29 + 6 unequal charges on the sphere S³ with the Gaussian core exp(−3r²)

35 classical particles lie on the unit sphere in ℝ⁴: 29 of kind A with charge q = 1 and 6 of kind B with charge q = 3. A pair at chord distance r has the energy qq′ times exp(−3r²). Enclose the lowest total energy E₀.

Bounds are rounded outwards (lower ones down, upper ones up). Unless stated otherwise, gaps come from the printed bounds.

With t = x·y = 1 − r²/2, two unit charges have f(t) = exp(6t − 6). The zonal polynomials of S³ are P₁ = t, P₂ = (4t² − 1)/3, P₃ = 2t³ − t, P₄ = (16t⁴ − 12t² + 1)/5, … By the addition theorem, Σ_ij z_i z_j P_k(t_ij) ≥ 0 for any weights z.

First take z = q. Then any h = Σ c_k P_k ≤ f with c₁, c₂, … ≥ 0 gives E₀ ≥ [2209c₀ − 83h(1)]/2, as Σq = 47 and Σq² = 83. That is the Delsarte–Yudin problem for M = 2209/83 ≈ 26.614 equal particles. If their low multipoles vanished, a particle's partners would have Σ t^j = M⟨t^j⟩ − 1, with the uniform average ⟨t^j⟩, that is −1, 5.6536, −1, 2.3268, −1, 1.0793, … The best h of degree m touches f at the nodes t of their Gauss or Radau rule, with weights w, and proves 41.5 Σ w f. The table uses the unrounded t and w.
m | t (w) | f(t) | lower bound
1 | −0.039 (25.61) | 0.001961 | 2.0
2 | −1 (4.91), 0.189 (20.7) | 6.144×10⁻⁶, 0.007707 | 6.6
3 | −0.539 (11.98), 0.400 (13.64) | 9.792×10⁻⁵, 0.02729 | 15.48
4 | −1 (1.58), −0.353 (13.04), 0.472 (10.99) | 6.144×10⁻⁶, 0.0002976, 0.04202 | 19.33
5 | −0.783 (4.48), −0.200 (11.61), 0.507 (9.52) | 2.265×10⁻⁵, 0.0007470, 0.05186 | 20.86

A single h touches f at the same t for all pairs, whatever their charges. Instead give pairs of the kinds a and b their own h_ab = c_ab + Σ G_k[a, b] P_k ≤ f. If the matrices G_k are positive semidefinite, each multipole term T_k = ½ Σ_ij q_i q_j G_k[a_i, a_j] P_k(t_ij) is nonnegative, and E is a constant plus Σ_pairs qq′(f − h_ab) + Σ T_k. A certificate of degree 4, checked in interval arithmetic, is
h_AA = 0.03488 + 0.1165 P₁ + 0.1502 P₂ + 0.1295 P₃ + 0.0608 P₄
h_AB = 0.03059 + 0.0916 P₁ + 0.1136 P₂ + 0.0851 P₃ + 0.0324 P₄
h_BB = 0.02537 + 0.0721 P₁ + 0.086 P₂ + 0.0567 P₃ + 0.0173 P₄
The G_k pass an exact positivity test, with determinants 9.1×10⁻⁶, 1.2×10⁻⁵, 0.00010, 2.1×10⁻⁶. The constant is qq′c_ab for each pair, less ½q² Σ_k G_k[a, a] for each particle:
E₀ ≥ 406 × 0.03488 + 522 × 0.03059 + 135 × 0.02537 − 14.5 × 0.457 − 27 × 0.2321 = 20.66101.

Semidefinite programs give the best certificates. The middle columns are the dual optimum's nearest shell with at least 0.05 partners, as t (partners), and are uncertified.
degree | A around A | A around B | B around B | lower bound | seconds
1 | −0.011 (28) | −0.048 (29) | −0.085 (5) | 2.1 | 0.06
2 | 0.231 (22.98) | 0.175 (22.44) | 0.12 (4.57) | 6.7 | 0.08
4 | 0.56 (11.56) | 0.433 (11.61) | 0.334 (3.31) | 20.70 | 0.1
5 | 0.634 (8.44) | 0.446 (11.52) | 0.342 (2.94) | 23.053 | 0.2
7 | 0.64 (8.54) | 0.481 (7.23) | 0.379 (4.35) | 23.654 | 0.3
12 | 0.642 (8.38) | 0.481 (7.24) | 0.377 (4.36) | 23.673 | 0.5
20 | 0.642 (8.38) | 0.481 (7.24) | 0.377 (4.36) | 23.673 | 0.7

The best of 800 numerical descents has its nearest pairs in these ranges (up to four in a row).
pairs | t (partners) | energy of all such pairs
A around A | 0.69 to 0.42 (8.28), 0.23 to −0.21 (11.93), −0.38 to −0.65 (5.93), −0.72 (0.41) | 13.803
A around B | 0.53 to 0.46 (9), −0.07 (3), −0.13 (1), −0.21 to −0.23 (7) | 8.268
B around B | 0.37 to 0.36 (3), −0.27 (2) | 1.859
So 23.673 ≤ E₀ ≤ 23.930. Relative to the upper bound, the gap is 13% with a single h of degree 5, and with matrices 91% at degree 1, 72% at 2, 13% at 4, 3.7% at 5, 1.2% at 7, 1.1% at 12 and 1.1% at 20.

From unrounded values, the last gap comes from T₆ (20%), T₃ (15%), f − h on AA pairs (13%), f − h on AB pairs (12%) and other terms, each no larger (40% in all). In the degree-20 certificate, the top eigenvectors of G₁, G₂, …, times the charges, weight a B 2.27, 2.11, 1.83, 1.35, 0.64, −0.39, −1.8 times as much as an A, against the charge ratio 3.